Two electrons on a sphere, between two solvable couplings

Two electrons on the surface of a sphere in ℝ³ have H = −½(∇₁² + ∇₂²) + V, with V = 7/r along the chord r, for unit radius. For a radius of 7 bohr the energy is E/49 hartree. E is the lowest level of symmetry ¹P°, whose states are functions of r times z₁ + z₂.

Bounds are rounded outwards (lower ones down, upper ones up), and λ's fraction of the way between the solvable couplings is rounded down. Relative errors come from the printed numbers.

Write the state as f(r) times the free state with orbital momenta 0 and 1. On f, H = 1 + K + V, and means ⟨…⟩ have the weight r(4 − r²) on [0, 2]. Here Krᵏ = ¼k(k + 4) rᵏ − k² rᵏ⁻². With V = λ/r and ε = E − 1, f = Σcₖrᵏ needs k²cₖ = λcₖ₋₁ + [¼(k − 2)(k + 2) − ε]cₖ₋₂, with c₀ = 1.

To end at degree 3 the series needs ε = 21/4, and then c₁ = λ, c₂ = −21/16 + (1/4)λ², c₃ = −(85/144)λ + (1/36)λ³ and c₄ = 189/1024 − (83/1152)λ² + (1/576)λ⁴. The largest zero of c₄, λ² = 83/4 + √(1297/4), λ ≈ 6.225507, gives the nodeless ground state f ≈ 1 + 6.226r + 8.377r² + 3.027r³.

To end at degree 4 the series needs ε = 8, and then c₁ = λ, c₂ = −2 + (1/4)λ², c₃ = −(35/36)λ + (1/36)λ³, c₄ = 5/8 − (5/36)λ² + (1/576)λ⁴ and c₅ = (19/144)λ − (31/3600)λ³ + (1/14400)λ⁵. The largest zero of c₅, λ² = 62 + √1944, λ ≈ 10.30004, gives likewise f ≈ 1 + 10.30r + 24.52r² + 20.34r³ + 5.431r⁴.

ε(λ) is concave, being a minimum of linear functions, and λ = 7 lies at least 0.19008 of the way from 6.225507 to 10.30004, so ε ≥ 21/4 + 0.19008 × 11/4 ≥ 5.772. The two exact states, used as trial states, give the tangents 21/4 + 0.774493 × 0.700155 ≤ 5.7923 and 8 − 3.30004 × 0.655393 ≤ 5.8372, whose slopes are their means of 1/r.

At λ = 7 itself, take ε = 5.71, the best from a scan, and stop at degree 4, working with exact coefficients and rounding only for display:
f ≈ 1 + 7r + 10.8225r² + 4.9486r³ + 0.33196r⁴
(K + V − 5.71)f ≈ 0.04733r³ + 0.7602r⁴.
Both are positive, so Barta gives ε ≥ 5.71.
With 6.03 and degree 3:
f ≈ 1 + 7r + 10.7425r² + 4.6375r³
(K + V − 6.03)f ≈ −0.08728r² − 3.617r³.
Their signs differ everywhere, so the mean energy is lower and ε ≤ 6.03.

⟨Krᵏ⟩ = 0 and ⟨r⟩ = 16/15 give ⟨r²⟩ = 4/3, ⟨r³⟩ = 64/35, ⟨r⁴⟩ = 8/3, ⟨r⁵⟩ = 256/63, ⟨r⁶⟩ = 32/5, ⟨r⁷⟩ = 1024/99 and ⟨r⁸⟩ = 256/15. So Barta's unrounded f has ⟨f²⟩ ≈ 1596.8, mean 5.71 + 0.077799 and variance 0.000599. The series ends at degree 4 with one change of sign at λ ≈ 4.232, where the second level is therefore at least 8, and it rises with λ, so Temple subtracts 0.000599/(8 − 5.787799).

Against the estimate ε ≈ 5.78767282 from 14 powers:
method | ε | relative error
chord | ≥ 5.772 | 0.27%
series of degree 4 | ≥ 5.71 | 1.3%
Temple | ≥ 5.78752 | 0.0026%
better tangent | ≤ 5.7923 | 0.080%
series of degree 3 | ≤ 6.03 | 4.2%
mean of Barta's f | ≤ 5.78780 | 0.0022%
Hence 6.78752 ≤ E ≤ 6.78780.